A sum of squares for a Heisenberg magnet on a graph of six sites and eleven bonds

Site i has spin sᵢ and spin vector Sᵢ (ħ = 1). Enclose the lowest eigenvalue E₀ of
  H = 2S₁·S₂ + 3S₁·S₃ + 3S₁·S₄ + 3S₁·S₅ + 2S₂·S₄ + 2S₂·S₆ + 2S₃·S₄ + 3S₃·S₅ + 2S₃·S₆ + 3S₄·S₅ + 2S₅·S₆, with all spins 1/2

Bounds are rounded outwards (lower ones down, upper ones up). Percentages come from the rounded numbers as printed.

The aim is to write the energy as a constant plus squares A†A, whose means cannot be negative. Write [i j] for 4Sᵢ·Sⱼ. For spins ½, [i j]² = 3 − 2[i j] and [i j][j k] + [j k][i j] = 2[i k]. H is unchanged by the site permutation (1 5)(2 6)(3 4). Average the ground state over the group that this generates, and write ≃ between operators that then have equal means. Let K = 4H ≃ 4[1 2] + 6[1 3] + 6[1 4] + 3[1 5] + 4[2 4] + 2[2 6] + 2[3 4], and take
  A₁ = 11 + [1 3] + 2[1 6] + 2[2 6] + 3[3 6] + 2[5 6]
    A₁² = 187 + 32[1 3] + 42[1 6] + 36[2 6] + 52[3 6] + 36[5 6] + 4[1 3][2 6] + 4[1 3][5 6] + 8[1 2] + 8[1 5] + 12[2 3] + 8[2 5] + 12[3 5] ≃ 187 + 32[1 3] + 50[1 6] + 36[2 6] + 52[2 4] + 44[1 2] + 4[1 3][2 6] + 4[1 2][4 5] + 8[1 5] + 12[2 3] + 12[1 4]
  A₂ = 4 + 8[1 6] + 3[2 6] + 4[3 6] + 6[4 6] + 4[5 6]
    A₂² = 439 − 64[1 6] + 6[2 6] − 24[4 6] + 48[1 2] + 64[1 3] + 96[1 4] + 64[1 5] + 24[2 3] + 36[2 4] + 24[2 5] + 48[3 4] + 32[3 5] + 48[4 5] ≃ 439 − 40[1 6] + 6[2 6] + 48[1 2] + 112[1 3] + 128[1 4] + 64[1 5] + 36[2 4] + 48[3 4]
  A₃ = 3[1 2] + 3[2 6] − 4[4 5]
    A₃² = 102 − 18[1 2] + 18[1 6] − 24[1 2][4 5] − 18[2 6] − 24[2 6][4 5] − 32[4 5] ≃ 102 − 18[1 2] + 18[1 6] − 24[1 2][4 5] − 18[2 6] − 24[1 3][2 6] − 32[1 3]
Let W = 6A₁² + 5A₂² + A₃², and compare it with the energy term by term:
operator | coefficient in W | in 120K
[1 2] | 6·44 + 5·48 − 18 = 486 | 480
[1 3] | 6·32 + 5·112 − 32 = 720 | 720
[1 4] | 6·12 + 5·128 = 712 | 720
[1 5] | 6·8 + 5·64 = 368 | 360
[2 4] | 6·52 + 5·36 = 492 | 480
[2 6] | 6·36 + 5·6 − 18 = 228 | 240
[3 4] | 5·48 = 240 | 240
[1 6] | 6·50 + 5·(−40) + 18 = 118 | 0
[1 3][2 6] | 6·4 − 24 = 0 | 0
[1 2][4 5] | 6·4 − 24 = 0 | 0
[2 3] | 6·12 = 72 | 0
1 | 6·187 + 5·439 + 102 = 3419 | 0
So 120K ≃ W − 3419 − 6[1 2] + 8[1 4] − 8[1 5] − 12[2 4] + 12[2 6] − 118[1 6] − 72[2 3]. As ⟨W⟩ ≥ 0 and each bracket is −3 or 1, 4E₀ ≥ (−3419 − 6 − 24 − 8 − 12 − 36 − 118 − 72)/120 = −739/24 ≥ −30.7917.

For an upper bound, take 5a − 3b + 2c, where a = (1,3)(2,6)(4,5), b = (1,5)(2,4)(3,6), c = (1,6)(2,5)(3,4) are products of singlets (↑↓ − ↓↑)/√2. Between two of them, Sᵢ·Sⱼ is −3/4 or 3/4 times the overlap if their bonds link i to j in an odd or even number of steps, and otherwise 0. So
  ⟨a|H|a⟩ = (3/4)(−3 − 2 − 3) = −6
  ⟨a|b⟩ = −1/4, ⟨a|H|b⟩ = (−3/16)(−2 − 3 + 3 − 3 − 2 − 2 − 2 + 3 − 2 − 3 − 2) = 45/16
  ⟨a|c⟩ = −1/4, ⟨a|H|c⟩ = (−3/16)(2 − 3 + 3 − 3 + 2 − 2 − 2 + 3 + 2 − 3 + 2) = −3/16
  ⟨b|H|b⟩ = (3/4)(−3 − 2 − 2) = −21/4
  ⟨b|c⟩ = 1/4, ⟨b|H|c⟩ = (3/16)(2 + 3 − 3 − 3 − 2 − 2 − 2 − 3 − 2 + 3 + 2) = −21/16
  ⟨c|H|c⟩ = (3/4)(−2) = −3/2
and ⟨H⟩ = [25·(−6) − 30·(45/16) + 20·(−3/16) + 9·(−21/4) − 12·(−21/16) + 4·(−3/2)]/[25 − 30·(−1/4) + 20·(−1/4) + 9 − 12·(1/4) + 4] = −7.35.

Hence −7.6980 ≤ E₀ ≤ −7.35, a gap of 4.7% of the trial energy's depth below the spectrum's mean (at 0). Numerically (uncertified) E₀ ≈ −7.3828, so the lower bound has 91% of the slack.